Spin conditions in density-matrix bounds: H₂CB with B–C at 2.4 Å, (5e, 6o)

The model geometry is planar C2v, with these bond lengths in Å: B–C 1.39; each C–H 1.10. Angle: H1–C–H2 117°. From there B–C is set to 2.4 Å, the pieces moving rigidly. H is the Coulomb Hamiltonian of 5 electrons in the 6 natural orbitals of a ²B₁ CASSCF/def2-SVP solution, with 4 inner orbitals (3 a₁, 1 b₂) kept full. This finite model is defined by its integrals in double precision, and its lower bounds say nothing about the continuum.

Orbitals (C2v labels; main atomic weights):
1 (a₁): σ(B–C); B 2s 64%, C 2p 23%
2 (a₁): mixed; B 2p 37%, B 2s 32%, C 2p 22%
3 (b₁): C 2pπ
4 (a₁): σ*(B–C); B 2p 55%, C 2p 27%
5 (b₁): B 2pπ
6 (b₂): B 2p

The determinant Φ with occupations |221000⟩ and unpaired spins up lies at −63.3886 hartree. E is H's lowest doublet eigenvalue, in millihartree (mEh) from there, and −E will be called the correlation energy. How much does each way of imposing the spin tighten the lower bound, and can the bounds order the doublet and the quartet of this H?

Energy bounds are rounded outwards (lower ones down, upper ones up). The gaps and percentages that follow come from the printed numbers.

⟨H⟩ is linear in the one- and two-electron density matrices (the moments), so its minimum under conditions that every state obeys is a lower bound, here certified in interval arithmetic. The minimizing moments are called the optimum. With annihilators a, occupations n = a†a and their total N, ⟨B†B⟩ ≥ 0 for any linear combination B of monomials aa (D), a†a† (Q) or a†a (G). For aaa (T1) or a†aa (T2), the three-electron terms cancel in ⟨B†B + BB†⟩ ≥ 0. T2′ is ⟨B†B + CC†⟩ ≥ 0, where C is of type a†aa and B adds single annihilators to it.

Full CI (56 ²B₁ functions) gives a state Ψ with the leading weights |221000⟩ 0.854, |201200⟩ 0.024, |211100⟩ 0.016, |111200⟩ 0.015, |111002⟩ 0.014, |201002⟩ 0.012 and occupations 1.902, 1.829, 0.992, 0.138, 0.070, 0.068. Ψ proves E ≤ −84.126 and is numerically exact, so a lower bound's gap to that is its own slack. The lowest quartet (⁴A₁, led by |211010⟩ 0.867, |111110⟩ 0.067) is at most −6.658 and the lowest sextet (⁶B₂, led by |111011⟩ 0.831, |101111⟩ 0.149) is at most 153.2.

With only ⟨X(N − 5)⟩ = 0, for X = 1 or a†a, every spin is admitted. ⟨X(S_z − 1/2)⟩ = 0 admits every S ≥ 1/2. ⟨S²⟩ = 3/4 can also be put on spin-averaged moments. One can also fix ⟨S²⟩ together with any S_z of the doublet. In the top component, S_z = 1/2, which is Ψ's and has 3 ↑ and 2 ↓ electrons, ⟨S₋S₊⟩ = 3/4 − 1/2×3/2 = 0, so ⟨XS₊⟩ = 0 as well.

Lower bounds on E, with gaps over the correlation energy:
imposed | moments | DQG | DQG+T1 | DQG+T1+T2′ | seconds | ⟨S²⟩ at DQG
no spin | 135 | −102.81 (22%) | −93.20 (11%) | −85.036 (1.1%) | 0.07/0.1/0.4 | 0.58
S², averaged | 135 | −102.61 (22%) | −92.78 (10%) | −85.036 (1.1%) | 0.07/0.1/0.4 | 0.75
S_z = 1/2 alone | 314 | −95.72 (14%) | −88.87 (5.6%) | −84.371 (0.29%) | 0.2/0.3/1.4 | 0.88
S², S_z = 1/2, S₊ | 314 | −95.10 (13%) | −88.48 (5.2%) | −84.311 (0.22%) | 0.2/0.5/1.6 | 0.75

The top component closes 41% of the averaged DQG gap.

With S_z = 1/2 alone, the DQG optimum breaks ⟨XS₊⟩ = 0 for X = a†₃↓a₃↑.
term of XS₊ | Ψ | that optimum
a†₁↑a†₃↓a₃↑a₁↓ | −0.002 | −0.009
a†₂↑a†₃↓a₃↑a₂↓ | −0.005 | 0.009
n₃↓ − n₃↑n₃↓ | 0.016 | 0.053
a†₃↓a†₄↑a₄↓a₃↑ | −0.008 | −0.004
a†₃↓a†₅↑a₅↓a₃↑ | 0.000 | −0.003
a†₃↓a†₆↑a₆↓a₃↑ | 0.000 | 0.002
sum | 0.001 (0 before rounding) | 0.048

Even in the top component, the DQG optimum violates T1, for example on orbitals 2 [mixed], 3 [C 2pπ], 4 [σ*(B–C)] and 5 [B 2pπ]. Take B₁ = a₅↑a₄↓a₃↓ and B₂ = a₃↓a₃↑a₂↓ (braces are anticommutators).
rounded mean of | Ψ | DQG
{B₁†, B₁} = n₃↓n₄↓n₅↑ + (1−n₃↓)(1−n₄↓)(1−n₅↑) = 1 − n₃↓ − n₄↓ − n₅↑ + n₃↓n₄↓ + n₃↓n₅↑ + n₄↓n₅↑ | 0.890 | 0.861
{B₂†, B₂} = n₂↓n₃↑n₃↓ + (1−n₂↓)(1−n₃↑)(1−n₃↓) | 0.007 | −0.002
{B₁†, B₂} = [n₃↓ + (1−n₃↓)]a†₄↓a†₅↑a₃↑a₂↓ = a†₄↓a†₅↑a₃↑a₂↓ | 0.059 | 0.085
The last column's −0.002 for B₂ is already impossible, and the cross term makes it worse. For B = B₁ − 7B₂, ⟨B†B + BB†⟩ = 0.861 − 49×0.002 − 14×0.085 = −0.427, against 0.407 in Ψ. Alone, this 2×2 block gives E ≥ −94.93, closing 1.5% of the gap.

There too, the DQG optimum violates T2, for example on orbitals 1 [σ(B–C)], 2 [mixed] and 4 [σ*(B–C)]. Take B₁ = a†₂↑a₄↑a₁↓ and B₂ = a†₁↑a₄↑a₁↓.
rounded mean of | Ψ | DQG
{B₁†, B₁} = n₁↓(1−n₂↑)n₄↑ + (1−n₁↓)n₂↑(1−n₄↑) = n₂↑ − n₁↓n₂↑ + n₁↓n₄↑ − n₂↑n₄↑ | 0.042 | 0.027
{B₂†, B₂} = (1−n₁↑)n₁↓n₄↑ + n₁↑(1−n₁↓)(1−n₄↑) | 0.026 | 0.015
{B₁†, B₂} = −[n₁↓n₄↑ − (1−n₁↓)(1−n₄↑)]a†₁↑a₂↑ = (1 − n₁↓ − n₄↑)a†₁↑a₂↑ | 0.028 | 0.028
In the last column the cross term's size exceeds the Cauchy–Schwarz limit √(0.027×0.015) = 0.020. For B = B₁ − B₂, ⟨B†B + BB†⟩ = 0.027 + 0.015 − 2×0.028 = −0.014, against 0.012 in Ψ. Alone, this 2×2 block gives E ≥ −95.01, closing 0.8% of the gap.

With averaged moments, the DQG optimum violates T1, for example on orbitals 1 [σ(B–C)], 2 [mixed], 3 [C 2pπ], 4 [σ*(B–C)] and 5 [B 2pπ]. Take B₁ = a₅↓a₄↑a₃↑, B₂ = a₃↓a₃↑a₁↑ and B₃ = a₃↓a₃↑a₂↑.
rounded mean of | averaged Ψ | DQG
{B₁†, B₁} = n₃↑n₄↑n₅↓ + (1−n₃↑)(1−n₄↑)(1−n₅↓) = 1 − n₃↑ − n₄↑ − n₅↓ + n₃↑n₄↑ + n₃↑n₅↓ + n₄↑n₅↓ | 0.448 | 0.457
{B₂†, B₂} = n₁↑n₃↑n₃↓ + (1−n₁↑)(1−n₃↑)(1−n₃↓) | 0.003 | 0.022
{B₃†, B₃} = n₂↑n₃↑n₃↓ + (1−n₂↑)(1−n₃↑)(1−n₃↓) | 0.006 | 0.006
{B₁†, B₂} = −[n₃↑ + (1−n₃↑)]a†₄↑a†₅↓a₃↓a₁↑ = −a†₄↑a†₅↓a₃↓a₁↑ | −0.018 | −0.049
{B₁†, B₃} = −[n₃↑ + (1−n₃↑)]a†₄↑a†₅↓a₃↓a₂↑ = −a†₄↑a†₅↓a₃↓a₂↑ | −0.030 | −0.053
{B₂†, B₃} = [n₃↑n₃↓ − (1−n₃↑)(1−n₃↓)]a†₁↑a₂↑ = −(1 − n₃↑ − n₃↓)a†₁↑a₂↑ | 0.003 | −0.015
For B = B₁ + 3B₂ + 4B₃, the last column gives ⟨B†B + BB†⟩ = 0.457 + 9×0.022 + 16×0.006 − 6×0.049 − 8×0.053 − 24×0.015 = −0.327, against 0.295 in the averaged Ψ.

The quartet is bounded with averaged moments and ⟨S²⟩ = 15/4. With the top component's bounds and the two trial energies, that encloses its height above the doublet.
conditions | quartet ≥ | at least | at most
DQG | −42.2 | −42.2 − (−84.126) = 41.926 | −6.658 − (−95.10) = 88.442
DQG+T1 | −27.6 | −27.6 − (−84.126) = 56.526 | −6.658 − (−88.48) = 81.822
DQG+T1+T2′ | −19.76 | −19.76 − (−84.126) = 64.366 | −6.658 − (−84.311) = 77.653
DQG proves that the doublet is the lower of the two in these orbitals, and the last rung pins the splitting to a width of 13.287, or 17% of the trial energies' difference.